A sum of squares for a compass model on the complete bipartite graph of 3 + 3 sites

Each site has a spin ½ with Pauli matrices X, Y, Z, and a string is a product of these. Enclose the lowest eigenvalue E₀ of
  H = Z₁Z₄ + Y₁Y₅ + X₁X₆ + X₂X₄ + X₂X₅ + Y₂Y₆ + Y₃Y₄ + X₃X₅ + Z₃Z₆

Bounds are rounded outwards (lower ones down, upper ones up). Unless stated otherwise, percentages come from the rounded numbers as printed.

Giving each term its own lowest eigenvalue, E₀ ≥ −9. The aim is to write the energy as a constant plus squares A†A, whose means cannot be negative. H is unchanged by the site permutation (1 6)(2 5)(3 4). Average the ground state over the group that this generates, and write ≃ between operators that then have equal means. Then H ≃ 2Z₁Z₄ + 2Y₁Y₅ + X₁X₆ + 2X₂X₄ + X₂X₅ + Y₃Y₄. In A†A, two strings with real coefficients leave a cross term only if they commute, and a relative factor i reverses that. Take
  A₁ = 3 + 4Y₁Y₅ + 2X₃X₅ − 3iY₁X₂Z₅
    A₁†A₁ = 38 + 24Y₁Y₅ + 12X₃X₅ + 24X₂X₅ − 12Y₁X₂X₃Y₅ ≃ 38 + 24Y₁Y₅ + 12X₂X₄ + 24X₂X₅ − 12Y₁X₂X₃Y₅
  A₂ = 3 + 4X₃X₅ + 2iZ₃Y₄X₅ + iY₁X₂Z₅ − 2iY₃X₅Z₆
    A₂†A₂ = 34 + 24X₃X₅ + 16Y₃Y₄ + 8Y₁X₂X₃Y₅ + 16Z₃Z₆ ≃ 34 + 24X₂X₄ + 16Y₃Y₄ + 8Y₁X₂X₃Y₅ + 16Z₁Z₄
  A₃ = 3X₁ + 5X₆ + 3iY₂Z₆ − 3iZ₃Y₆
    A₃†A₃ = 52 + 30X₁X₆ + 30Y₂Y₆ + 30Z₃Z₆ ≃ 52 + 30X₁X₆ + 30Y₁Y₅ + 30Z₁Z₄
Let W = 10A₁†A₁ + 15A₂†A₂ + 8A₃†A₃, and compare it with the energy term by term:
operator | coefficient in W | in 240H
Z₁Z₄ | 15·16 + 8·30 = 480 | 480
Y₁Y₅ | 10·24 + 8·30 = 480 | 480
X₁X₆ | 8·30 = 240 | 240
X₂X₄ | 10·12 + 15·24 = 480 | 480
X₂X₅ | 10·24 = 240 | 240
Y₃Y₄ | 15·16 = 240 | 240
Y₁X₂X₃Y₅ | 10·(−12) + 15·8 = 0 | 0
1 | 10·38 + 15·34 + 8·52 = 1306 | 0
So 240H ≃ W − 1306. As ⟨W⟩ ≥ 0, E₀ ≥ −653/120 ≥ −5.4417.

For an upper bound, start from the uniform mixture with X₂X₄ = X₂X₅ = X₃X₅ = X₁X₆ = −1. With c = cos θ and s = sin θ, U = exp(iθG/2) has U†PU = cP + i·sPG if P anticommutes with G. Apply U in turn for
  G = X₂Y₃Z₄, c₁ = 15/17, s₁ = −8/17
  G = X₁Z₃Y₆, c₂ = 12/13, s₂ = 5/13
  G = Z₁X₂Y₄, c₃ = 12/13, s₃ = 5/13
  G = Y₁X₂Z₅, c₄ = 24/25, s₄ = −7/25
Only products of the fixed strings have nonzero means in the starting state, so ⟨Z₁Z₄⟩ = −c₁s₃c₄ = −72/221, ⟨Y₁Y₅⟩ = s₄ = −7/25, ⟨X₁X₆⟩ = −c₂c₃c₄ = −3456/4225, ⟨X₂X₄⟩ = −c₁c₃ = −180/221, ⟨X₂X₅⟩ = −c₄ = −24/25, ⟨Y₂Y₆⟩ = 0, ⟨Y₃Y₄⟩ = s₁c₂ = −96/221, ⟨X₃X₅⟩ = −c₁c₂c₄ = −864/1105, ⟨Z₃Z₆⟩ = −s₂ = −5/13. This gives ⟨H⟩ = −72/221 − 7/25 − 3456/4225 − 180/221 − 24/25 − 96/221 − 864/1105 − 5/13 ≤ −4.7991.

Hence −5.4417 ≤ E₀ ≤ −4.7991, a gap of 13% of the trial energy's depth below the spectrum's mean (at 0). Numerically (uncertified) E₀ ≈ −5.2298, so the upper bound has 67% of the slack. Of the unrounded lower bound's slack in the ground state, in shares rounded to add up, the squares in turn hold 26%, 16%, 58%.